Quantum Max Cut on a sawtooth ring of 6 triangles

On 12 qubits, hᵢⱼ = (1 − SWAPᵢⱼ)/2 projects on a singlet. Bound the top eigenvalue λ of Σ hᵢⱼ over the 18 edges 1–2, 1–3, 1–11, 1–12, 2–3, 3–4, 3–5, 4–5, 5–6, 5–7, 6–7, 7–8, 7–9, 8–9, 9–10, 9–11, 10–11, 11–12.

Bounds are rounded outwards (lower ones down, upper ones up). Percentages come from the printed bounds.

Any state's score bounds λ from below. A maximum cut, {1,2,4,5,6,8,9,10,12} | {3,7,11}, misses 1–2, 1–12, 4–5, 5–6, 8–9, 9–10, and scores 12/2 as a product state. Singlets on the matching 1–2, 3–4, 5–6, 7–8, 9–10, 11–12 leave 1/4 on the other edges, and score 6 + 12/4 = 9.

From above, a star of d edges has Σh ≤ (d+1)/2, so the positive parts of 2⟨h⟩ − 1 form a fractional matching. Its dual, yᵢ + yⱼ ≥ 1 with y = 1/2 on every vertex, gives λ ≤ (18 + 6)/2 = 12.

Squares of Hermitian operators are nonnegative, and expand by h² = h and {hᵢⱼ, hᵢₖ} = (hᵢⱼ + hᵢₖ − hⱼₖ)/2. Images are under the 12 symmetries generated by (2 12)(3 11)(4 10)(5 9)(6 8) and (1 3)(4 12)(5 11)(6 10)(7 9).
  (3 − 2(h₁,₂ + h₁,₃ + h₂,₃))² = 9 − 6(h₁,₂ + h₁,₃ + h₂,₃), weight 1, 6 images
The weighted sum is ≥ 0, with constant 6×9 = 54. Each coefficient of −h should reach 6:
  12 edges like 1–2: 6
  1–3, 1–11, 3–5, 5–7, 7–9, 9–11: 6
So λ ≤ 54/6 = 9.

The matching state attains this, so λ = 9 exactly, and the stars are 33% off. At level k of a hierarchy, a semidefinite program finds the best sum of squares of degree-k polynomials in Paulis or swaps:
  Pauli level 1 (9 moments): λ ≤ 11.2501, 25% off
  swap level 1 (154 moments): λ ≤ 9.00001, <0.001% off

Total spin 6 scores 0. For each lower total spin S, the top eigenvalue, and its bound from swap level 1 with ⟨hS²⟩ = S(S+1)⟨h⟩ imposed:
  S = 5, irrep [11,1], dimension 12 − 1 = 11: 3; bound 3.040
  S = 4, irrep [10,2], dimension 66 − 12 = 54: 5.688; bound 5.878
  S = 3, irrep [9,3], dimension 220 − 66 = 154: 7.606; bound 7.829
  S = 2, irrep [8,4], dimension 495 − 220 = 275: 8.329; bound 8.913
  S = 1, irrep [7,5], dimension 792 − 495 = 297: 8.740; bound 9.001
  S = 0, irrep [6,6], dimension 924 − 792 = 132: 9.000; bound 9.001
Only S = 0 and 1 have bounds reaching λ.